The monomer–dimer gas on a two-dimensional net with coordination 3 and 4

The infinite net has sites A, B, C and D in each cell (r₁,r₂). The bonds are A–B(−1,0), A–C, A–C(0,−1), B–D, B–D(0,−1), C–D, C–D(0,−1) and their translates, where a bare letter means cell 0. Dimers cover bonds, no two sharing a site, with activity z = 2. Bound the pressure p = lim (ln Z)/N per site.

Bounds are rounded outwards (lower ones down, upper ones up). Gaps and percentages come from the printed numbers.

By Heilmann–Lieb the matching polynomial's roots are real, with squares x ≤ 4(4 − 1) = 12. So p is the mean of g(x) = ½ ln(1 + 2x), whose derivatives alternate in sign. By Godsil, ⟨xᵏ⟩ counts closed walks of length 2k on the tree of self-avoiding paths.

From A or B, the paths of 1, 2, … steps number 3, 8, 22, 52, 120, and the closed walks of 2, 4, … steps 3, 3² + 2 + 2×3 = 17, 3³ + 2×3×8 + 2² + 2×3² + 22 = 119, then 921 and 7531.
From C or D, the paths of 1, 2, … steps number 4, 10, 24, 56, 138, and the closed walks of 2, 4, … steps 4, 4² + 2×2 + 2×3 = 26, 4³ + 2×4×10 + 2×2² + 2×3² + 24 = 194, then 1546 and 12806.
With two rings of 4 bonds per cell, the mean first departs from that on the tree of all non-reversing paths at k = 4: 2475/2 − 8×2/4 = 2467/2.

For k = 0, 1, …, the moments mₖ = ⟨xᵏ⟩ begin 1, 7/2, 43/2, 313/2, 2467/2, 20337/2, 172495/2, 1492141/2. The means of (12 − x)xᵏ begin 17/2, 41/2, 203/2, 1289/2, 9267/2, 71549/2.

A Gauss, Radau or Lobatto rule replaces the spectrum by a few weighted nodes with the same moments up to order K, fixing none, one or both ends of x's range as nodes. The others are the roots of a polynomial that is orthogonal under the weight which vanishes at those ends. The rule integrates a Hermite interpolant of g, whose remainder has one sign, so rules with a node at 0 give lower bounds and the others upper bounds.
K = 1: Lobatto gives (17/24) g(0) + (7/24) g(12), so p ≥ 0.469.
   Gauss gives g(7/2), so p ≤ 1.040.
K = 2: Radau gives (37/86) g(0) + (49/86) g(43/7), so p ≥ 0.736.
   Radau gives (289/326) g(41/17) + (37/326) g(12) ≈ 0.781 + 0.183, so p ≤ 0.964.
K = 3: Lobatto gives (295/812) g(0) + 0.5873915 g(203/41) + (57/1156) g(12) ≈ 0 + 0.701635 + 0.079358, so p ≥ 0.780.
   Gauss, from the roots of 37x² − 325x + 342, gives 0.6407 g(1.222) + 0.3593 g(7.561) ≈ 0.3962 + 0.4995, so p ≤ 0.896.
K = 4: Radau, from the roots of 57x² − 635x + 1352, gives (355/1352) g(0) + 0.481095 g(2.86693) + 0.25633 g(8.2734) ≈ 0 + 0.45876 + 0.36718, so p ≥ 0.825.
   Radau, from the roots of 59x² − 453x + 388, gives 0.578444 g(0.98215) + 0.400964 g(6.6958) + (71/3448) g(12) ≈ 0.31428 + 0.53461 + 0.03314, so p ≤ 0.883.
K = 5: Lobatto, from the roots of 291x² − 2957x + 5492, gives (325/1373) g(0) + 0.4602 g(2.446) + 0.2948 g(7.715) + (99/11912) g(12) ≈ 0 + 0.408 + 0.413 + 0.013, so p ≥ 0.834.
   Gauss, from the roots of 213x³ − 2887x² + 9568x − 4752, gives 0.4476 g(0.6007) + 0.3552 g(4.284) + 0.1972 g(8.669) ≈ 0.177 + 0.401 + 0.287, so p ≤ 0.865.
K = 6: Radau, from the roots of 11880x³ − 190203x² + 858745x − 957208, gives 0.1899 g(0) + 0.38482 g(1.6645) + 0.26745 g(5.428) + 0.15785 g(8.918) ≈ 0 + 0.2819 + 0.3307 + 0.2317, so p ≥ 0.844.
   Radau, from the roots of 31200x³ − 392679x² + 1169593x − 497428, gives 0.4113 g(0.5087) + 0.35538 g(3.7757) + 0.2300 g(8.302) + 0.003333 g(12) ≈ 0.1443 + 0.3813 + 0.3298 + 0.0054, so p ≤ 0.861.

Gaps are relative to the last row's midpoint, p ≈ 0.852, and some odd K are skipped.
K | p ≥ | p ≤ | gap/p
6 | 0.844 | 0.861 | 2.0%
7 | 0.8465 | 0.8560 | 1.1%
8 | 0.8495 | 0.8549 | 0.63%
10 | 0.8511 | 0.8530 | 0.22%
12 | 0.85172 | 0.85233 | 0.072%
14 | 0.85190 | 0.85212 | 0.026%
16 | 0.851968 | 0.852046 | 0.0092%
These rules and 16 exact moments took 0.4 s. The Mayer series begins 7/2 − 43/2 + 626/3 − 2467 ≈ −2276, with growing terms. Over a range of z, K = 8 gives:
z | p ≥ | p ≤
1/2 | 0.42622 | 0.42634
1 | 0.6200 | 0.6211
2 | 0.8495 | 0.8549
4 | 1.105 | 1.123
8 | 1.379 | 1.419
20 | 1.756 | 1.841

The covered share of the sites is ρ = ⟨zx/(1 + zx)⟩. Its derivatives in x alternate too, and the rules without the top node are Padé approximants. These are the first few.
ρ ≤ 7z/(2 + 7z) = 0.8750
ρ ≥ 49z/(14 + 86z) ≥ 0.5268
ρ ≤ (259z + 684z²)/(74 + 650z + 684z²) ≤ 0.7918
ρ ≥ (399z + 1994z²)/(114 + 1270z + 2704z²) ≥ 0.6513
ρ ≤ (1491z + 11050z² + 9504z³)/(426 + 5774z + 19136z² + 9504z³) ≤ 0.7488
K = 16 gives 0.71516 ≤ ρ ≤ 0.71574. The Bethe approximation, which ignores rings, gives p ≈ 0.8503, and that lies 0.20% of p below the lower bound.